Closed-form bounds for a C₂₁H₁₅ radical with four hexagons in the Hubbard model

The molecule is C₂₁H₁₅, with the SMILES [CH2]c1ccc2cc3ccc4cc(C=C)ccc4c3cc2c1. Its 21 carbons, numbered in that order, have one π orbital each, and the 24 bonds are 1–2–…–14, 15–16–…–21, 2–21, 5–20, 7–18, 10–17 and 12–15. The Hamiltonian is H = −t Σ hᵢⱼ + U Σ nᵢ↑nᵢ↓, where hᵢⱼ = Σσ (c†ᵢσ cⱼσ + h.c.) hops along a bond. Here t = 1 and U = 3, so energies are in units of t.

We bracket E₀, the lowest energy of this finite lattice model with 21 π electrons, from the bond graph and its spectrum. Working figures are rounded, while bounds come from interval arithmetic.

Bounds are rounded outwards (lower ones down, upper ones up), and working figures to the nearest. Gaps and percentages come from the printed bounds, and a percentage after “at least” is rounded down.

The graph is bipartite, with the 11 atoms 1, 3, 5, 7, 9, 11, 13, 15, 17, 19 and 21 on one sublattice and 10 on the other, so by Lieb's theorem the ground state has spin 1/2. Its adjacency matrix A has one zero eigenvalue, and the others are ±x, where y = x² solves y¹⁰ − 24y⁹ + 241y⁸ − … + 102 = 0. So x = 2.4987, 2.2398, 1.9211, 1.5726, 1.4880, 1.2336, 1.2104, 0.8558, 0.6242 and 0.5033. Dropping the repulsion gives E₀ ≥ −2Σx ≥ −28.295.

At half filling the repulsion equals 1.5Σ(nᵢ − 1)². Shared equally among each atom's bonds, it leaves 24 dimers, whose lowest states are singlets at w/2 − √(w²/4 + 4), with w the mean of 3/degree over the two ends.

degrees | bonds | w | energy ≥
1 and 2 | 1 | 9/4 | −1.1697
1 and 3 | 1 | 2 | −1.2361
2 and 2 | 3 | 3/2 | −1.3861
2 and 3 | 15 | 5/4 | −1.4704
3 and 3 | 4 | 1 | −1.5616

These add up to −34.8665, worse than dropping the repulsion. Give each atom all of its repulsion and half of each hop. Its d neighbours act as one orbital with hopping √d/2, so that star's lowest energy is 0.75 − √(0.5625 + d). With two of degree 1, 11 of degree 2 and eight of degree 3, E₀ ≥ −2×0.5000 − 11×0.8508 − 8×1.1375 = −19.4588.

Langer and Mattis's bound splits H − 15.75 by spin, into two copies of Tσ + 0.75Σsᵢ(nᵢσ − ½), where Tσ is one spin's hopping and sᵢ = 2nᵢ,−σ − 1 = ±1 is conserved. With s the diagonal matrix of those signs, each is at least −½tr√(A² + 0.5625 − 0.75(As + sA)). Changing sign on one sublattice reverses only the last term, so by concavity it can be dropped:
E₀ ≥ 15.75 − tr√(A² + 0.5625) ≈ 15.75 − 2(2.6088 + 2.3620 + 2.0623 + 1.7423 + 1.6663 + 1.4437 + 1.4239 + 1.1379 + 0.9758 + 0.9032) − 0.75 = −17.6524, and the certified bound is E₀ ≥ −17.653.

For upper bounds, let the two spins fill the negative levels of −A with opposite staggered potentials ±Δ. At Δ = 0.9, with ω = √(x² + Δ²), each eigenvalue ±x contributes −x²/ω to the hopping energy and Δ/ω to the total staggered moment.

x | eigenvalues | ω | x²/ω | Δ/ω
2.4987 | 2 | 2.6558 | 2.3509 | 0.3389
2.2398 | 2 | 2.4139 | 2.0783 | 0.3728
1.9211 | 2 | 2.1215 | 1.7396 | 0.4242
1.5726 | 2 | 1.8119 | 1.3649 | 0.4967
1.4880 | 2 | 1.7390 | 1.2732 | 0.5175
1.2336 | 2 | 1.5270 | 0.9966 | 0.5894
1.2104 | 2 | 1.5083 | 0.9713 | 0.5967
0.8558 | 2 | 1.2419 | 0.5897 | 0.7247
0.6242 | 2 | 1.0953 | 0.3557 | 0.8217
0.5033 | 2 | 1.0312 | 0.2456 | 0.8728
0.0000 | 1 | 0.9000 | 0.0000 | 1.0000

The hopping energy is −23.9316, and the moment per atom is m = 0.59575. Each atom's double occupancy is (1 − mᵢ²)/4, and uneven moments only lower the total, so this spin-density wave's repulsion is at most 15.75(1 − m²) ≈ 10.1600, and E₀ ≤ −13.771. A self-consistent unrestricted determinant reaches −13.883, with |n↑ − n↓| = 0.82 (1), 0.77 (14), 0.64 (21), 0.63 (6), 0.62 (11, 13, 19), 0.61 (3), 0.60 (4, 8, 9), 0.59 (15, 16), 0.48 (2, 12, 17, 18) and 0.47 (5, 7, 10, 20) on the atoms in brackets.

A product of singlets puts the six-electron ground state on the hexagons {2, 3, 4, 5, 20, 21} and {10, 11, 12, 15, 16, 17} (at most −4.4333 each) and the two-electron one on 6–7, 8–9, 13–14 and 18–19 (1.5 − √6.25 = −1.0000 each), and leaves one electron on atom 1. The other eight bonds average to zero, so E₀ ≤ −12.866.

With the unrestricted determinant, −17.653 ≤ E₀ ≤ −13.883, a gap of 27% of that state's binding energy from separate atoms. A matrix-product state of bond dimension 200 reaches −16.010, so at least 56% of that gap is on the upper side. Redoing the closed-form constructions at other U gives:

U | E₀ ≥ | ≤ spin-density wave | ≤ product of singlets | gap to the best of these
0.5 | −25.936 | −25.675 | −21.612 | 1.0%
1 | −23.848 | −23.065 | −19.448 | 3.4%
2 | −20.379 | −17.939 | −15.763 | 14%
4 | −15.479 | −10.961 | −10.651 | 41%
8 | −10.069 | −5.853 | −5.984 | 68%
16 | −5.679 | −2.981 | −3.105 | 83%